Sturm sequences for a spin 3 with anisotropy in a tilted field

A spin 3 has H = D(Sᶻ)² + bSᶻ − 2hSˣ. Enclose the two lowest levels E₀ and E₁ for
  (a) D = −1, b = −3, h = 1
  (b) D = 2, b = 1, h = 2
  (c) D = 2, b = −1, h = 3
  (d) D = −2, b = −3, h = 3

Bounds are rounded outwards (lower ones down, upper ones up), and square roots are rounded up. Percentages come from the rounded numbers as printed, and are rounded up.

(a) In the states with Sᶻ = k − 3, for k = 0 to 6, H is tridiagonal, and the squared element from k to k + 1 is cₖ = h²(k + 1)(6 − k). The diagonal is d = (0, 2, 2, 0, −4, −10, −18), and c = (6, 10, 12, 12, 10, 6). With √c ≤ (2.5, 3.2, 3.5, 3.5, 3.2, 2.5), Gershgorin gives E₀ ≥ −20.5. Gaussian elimination writes H − E as a sum of squares, weighted by the pivots q₀ = d₀ − E and qₖ₊₁ = dₖ₊₁ − E − cₖ/qₖ. By Sylvester's law of inertia, as many are negative as there are levels below E. They are exact fractions, shown rounded:
E | pivots (rounded) | levels below E
−18.8 | 18.80, 20.48, 20.31, 18.21, 14.14, 8.09, 0.06 | 0
−18.7 | 18.70, 20.38, 20.21, 18.11, 14.04, 7.99, −0.05 | 1
−11 | 11.00, 12.45, 12.20, 10.02, 5.80, −0.72, 1.29 | 1
−10.9 | 10.90, 12.35, 12.09, 9.91, 5.69, −0.86, −0.11 | 2
So −18.8 < E₀ < −18.7 and −11 < E₁ < −10.9. E₁ − E₀ is 7.8 to within 1.3%.

(b) The diagonal is d = (15, 6, 1, 0, 3, 10, 21), and c = (24, 40, 48, 48, 40, 24). With √c ≤ (4.9, 6.4, 7, 7, 6.4, 4.9), Gershgorin gives E₀ ≥ −14.
E | pivots (rounded) | levels below E
−10.1 | 25.10, 15.14, 8.46, 4.43, 2.25, 2.35, 20.88 | 0
−10 | 25.00, 15.04, 8.34, 4.24, 1.69, −3.64, 37.60 | 1
−2.5 | 17.50, 7.13, −2.11, 25.24, 3.60, 1.38, 6.14 | 1
−2.4 | 17.40, 7.02, −2.30, 23.29, 3.34, 0.42, −33.56 | 2
So −10.1 < E₀ < −10 and −2.5 < E₁ < −2.4. E₁ − E₀ is 7.6 to within 1.4%.

(c) The diagonal is d = (21, 10, 3, 0, 1, 6, 15), and c = (54, 90, 108, 108, 90, 54). With √c ≤ (7.4, 9.5, 10.4, 10.4, 9.5, 7.4), Gershgorin gives E₀ ≥ −20.8.
E | pivots (rounded) | levels below E
−15.9 | 36.90, 24.44, 15.22, 8.80, 4.63, 2.47, 9.00 | 0
−15.8 | 36.80, 24.33, 15.10, 8.65, 4.31, 0.93, −27.40 | 1
−5.9 | 26.90, 13.89, 2.42, −38.70, 9.69, 2.61, 0.23 | 1
−5.8 | 26.80, 13.79, 2.27, −41.75, 9.39, 2.21, −3.61 | 2
So −15.9 < E₀ < −15.8 and −5.9 < E₁ < −5.8. E₁ − E₀ is 10 to within 1.0%.

(d) The diagonal is d = (−9, −2, 1, 0, −5, −14, −27), and c = (54, 90, 108, 108, 90, 54). With √c ≤ (7.4, 9.5, 10.4, 10.4, 9.5, 7.4), Gershgorin gives E₀ ≥ −34.4.
E | pivots (rounded) | levels below E
−31.2 | 22.20, 26.77, 28.84, 27.45, 22.27, 13.16, 0.10 | 0
−31.1 | 22.10, 26.66, 28.72, 27.34, 22.15, 13.04, −0.04 | 1
−20.1 | 11.10, 13.24, 14.30, 12.55, 6.49, −7.76, 0.06 | 1
−20 | 11.00, 13.09, 14.13, 12.35, 6.26, −8.38, −0.56 | 2
So −31.2 < E₀ < −31.1 and −20.1 < E₁ < −20. E₁ − E₀ is 11.1 to within 1.0%.